Delsarte–Yudin and Cohn–Woo three-point bounds for 12 axes on ℝP⁶ with the logarithmic repulsion −ln r

N = 12 undirected axes in ℝ⁷ act as classical particles. Two at an angle θ have the distance r = sin θ. The energy E sums −ln r over all 66 pairs, and E₀ is its minimum.

Bounds are rounded outwards (lower ones down, upper ones up). The percentages that pairs and triples leave or close come from the printed bounds.

With t = cos²θ, a pair has f(t) = −½ ln(1 − t). The zonal polynomials of ℝP⁶ are P₁ = (7t − 1)/6, P₂ = (33t² − 18t + 1)/16, P₃ = (143t³ − 143t² + 33t − 1)/32, P₄ = (4199t⁴ − 6188t³ + 2730t² − 364t + 7)/384, … By the addition theorem, each structure factor S_k = 1 + (1/6) Σ_pairs P_k(t) is a sum of squares. For h = Σ c_k P_k,
E = 72 c₀ − 6 h(1) + Σ_pairs (f − h) + 6 Σ_(k≥1) c_k S_k,
so E₀ ≥ 72 c₀ − 6 h(1) if h ≤ f and c₁, c₂, … ≥ 0.

Where should h touch f? The uniform moments are ⟨t^j⟩ = 1/7, 1/21, … If S₁ to S_m vanished, a particle's 11 partners would have Σ t^j = 12⟨t^j⟩ − 1 = 5/7, −3/7, … up to j = m. Rule m, the Gauss or Radau quadrature for these sums, puts w partners at each root t of a polynomial. As f's derivatives are nonnegative, its Hermite interpolant there is an h ≤ f. Each has c_k ≥ 0, and proves E₀ ≥ 6 Σ w f. The last column is the rule's own 1 + Σ w P_(m+1)(t), which no real configuration can make negative. All entries are calculated from the unrounded t and w.
m | polynomial | t (w) | f(t) | lower bound | S_(m+1)
1 | 77t − 5 | 0.065 (11) | 0.03357 | 2.2155 | 0.98
At m = 2, the rule has a root outside (0, 1). Rule 1 has S₃ = 1.2, S₄ = 0.81, S₅ = 1.1, S₆ = 0.92, S₇ = 1.0, and nothing negative up to k = 12, so by duality those degrees add nothing.

The tangent at t = 0.06 is, to 6 decimals,
h = 0.030938 + 0.531915(t − 0.06)
= −0.000977 + 0.531915t
= 0.075011 + 0.455927 P₁.
Here f − h = (t − 0.06)² f⁽²⁾(ξ)/2 ≥ 0, h(1) = 0.530938 and E₀ ≥ 2.215.

Rule 1 needs equiangular axes with Σ_z (x·z)(z·y) = (12/7) x·y. Among the 10 triangles on a pair, positive minus negative products of cosines would number (−2/7)/√t = −1.1212, so 4.4394 would be positive, which isn't an integer. About one particle, each of its partners would see others at azimuthal cosines 0.203 (×4.439), −0.342 (×5.561), so (from the unrounded values) their structure factors on S⁵ would start 0, 0, 1.3, 0.91, 1.02, 1.29.

For three distinct particles x, y, z let u = x·y, v = x·z, p = y·z − uv and q = (1 − u²)(1 − v²). The zonal polynomials of the azimuths about x become Q₀ = 1, Q₁ = p, Q₂ = (6p² − q)/5, Q₃ = (8p³ − 3pq)/5, Q₄ = (80p⁴ − 48p²q + 3q²)/35, Q₅ = (24p⁵ − 20p³q + 3pq²)/7, … Averaged over triples, for i, j of the parity of k, M_k[i, j] = 10⟨u^i v^j Q_k⟩ + ⟨u^(i+j) (1 − u²)^k⟩ is positive semidefinite, by the same addition theorem, and the Gram determinant requires q ≥ p². A semidefinite program adds this up to total degree D, and interval arithmetic verifies its bound (D = 20 lost precision and is left out).
D | moments | nearest shells t (w) with w > 0.06, uncertified | lower bound | seconds
8 | 14 | 0.06 (11) | no gain | 0.2
12 | 33 | 0.06 (11) | no gain | 0.5
16 | 63 | 0.06 (11) | no gain | 1.5

The best of 1000 numerical descents has, numerically, the same distances around every particle. Its pairs lie at t = 0.021 (×18), 0.081 (×36), 0.084 (×12), where f = 0.01076, 0.04198, 0.04367 (at the unrounded t). Its verified energy gives 2.2155 ≤ E₀ ≤ 2.2291. Random positions average 5.952, so the correlation energy (the amount that the upper bound saves) is 3.723. Pairs alone leave 0.37% of the correlation energy. Triples close 0% of that at D = 8, 0% at D = 12 and 0% at D = 16, leaving 0.37%.